Casimir inequalities for the spin-(½, 5/2, ½, ½) Heisenberg polyacene strip

Each cell n ∈ ℤ has spins aₙ, bₙ, cₙ and dₙ of lengths ½, 5/2, ½ and ½ (ħ = 1), and

H = Σₙ [2 (aₙ·cₙ + bₙ·dₙ + cₙ·aₙ₊₁ + dₙ·bₙ₊₁) + aₙ·bₙ].

Bound the ground-state energy per cell, e, in exact rationals by adding angular momenta.

Bounds and percentage ranges are rounded outwards (lower ends down, upper ends up), but a fraction's decimal after ≈ is rounded to the nearest. The gap and percentages come from the printed bounds.

Averaged over n, let x = ⟨aₙ·cₙ + cₙ·aₙ₊₁⟩/2, y = ⟨bₙ·dₙ + dₙ·bₙ₊₁⟩/2 and z = ⟨aₙ·bₙ⟩, so that e = 4x + 4y + z. A block here is two groups of spins, with one coupling inside each and one between them. The pairs in a group of total length A add up to [A(A + 1) − Σs(s + 1)]/2, and groups of lengths A ≥ B have a scalar product in [−B(A + 1), AB]. A block's lowest level, averaged over its images under the lattice's symmetries, is a linear inequality on the means, and a linear program combines these.

Single bonds give x ≥ −3/4, y ≥ −7/4 and z ≥ −7/4, so e ≥ −3 − 7 − 7/4 = −47/4 = −11.75.

Blocks of three spins:
- c₁·(a₁ + a₂) ≥ −½×(1 + 1), so x ≥ −1/2 (the last optimum had −3/4).
- a₁·(b₁ + c₁) ≥ −½×(3 + 1), so x + z ≥ −2 (was −5/2).
- d₁·(b₁ + b₂) ≥ −½×(5 + 1), so y ≥ −3/2 (was −7/4).
Then e = 3x + (x + z) + 4y ≥ −3/2 − 2 − 6 = −19/2 = −9.5. An optimal point is x = −1/2, y = −3/2, z = −3/2.

Blocks of four spins:
- a₂·(c₁ + b₂ + c₂) ≥ −½×(7/2 + 1), so 2x + z ≥ −9/4 (was −5/2).
Then e = 2x + (2x + z) + 4y ≥ −1 − 9/4 − 6 = −37/4 = −9.25. An optimal point is x = −1/2, y = −3/2, z = −5/4. Such blocks of five or six gain nothing in x, y and z alone.

All two-group blocks of up to six among seven consecutive spins (ordered a₁, b₁, c₁, d₁, a₂, …), with 16 unknowns, stay at −37/4.

From above, take products of blocks in which two groups at full length are coupled to their least total spin. The projection theorem gives the moments, and a bond between blocks has their product. Periods of 1 and 2 cells were searched.
- Single spins, repeated every cell: point a₁, d₁ up and b₁, c₁ down. Then x = −1/4, y = −5/4 and z = −5/4, so e ≤ −29/4 = −7.25.
- Pairs: nothing lower was found.
- Up to five spins, repeated every two cells: couple b₁ + c₁ + b₂ (spin 11/2) with d₁ + a₂ (spin 1) to total spin 9/2, pointing down, so that, for example, ⟨c₁·d₁⟩ = −13/44, ⟨b₁·d₁⟩ = −65/44, ⟨cᶻ₁⟩ = −117/242, ⟨bᶻ₁⟩ = −585/242 and ⟨dᶻ₁⟩ = 9/22; point a₁, d₂ up and c₂ down. Then x = (−117/484 − 9/44 − 13/44 − 1/4)/4 = −30/121, y = (−2×65/44 − 2×585/484)/4 = −325/242 and z = (−585/484 − 65/44)/2 = −325/242, so e ≤ −1865/242 ≈ −7.7066.

Numerically, locally translation-invariant density matrices on 9 spins certify e ≥ −8.871 (1 s for the best cluster tried), and a matrix-product state of bond dimension 32 certifies e ≤ −8.811 (0.9 s). The gap between the rational bounds −37/4 and −1865/242 is 1.543, about 18% of |e| ≈ 8.811. By the numerical bounds, the rational lower bound's own error is 24 to 29% of that gap.

The matrix-product state has x = −0.3725, y = −1.4808 and z = −1.3984 (uncertified). Its excess over −37/4 is the sum of each inequality's slack times its multiplier:

inequality | slack | multiplier | product
x ≥ −1/2 | 0.1275 | 2 | 0.2550
2x + z ≥ −9/4 | 0.1066 | 1 | 0.1066
y ≥ −3/2 | 0.0192 | 4 | 0.0768

These products, from the rounded means, add up to 0.4384.

With coupling J on the z bonds, e = 4x + 4y + Jz. The inequalities above give:

J | optimal x, y, z | e ≥
0 to 2 | −1/2, −3/2, −5/4 | −8 − (5/4)J
2 to 8 | −1/4, −3/2, −7/4 | −7 − (7/4)J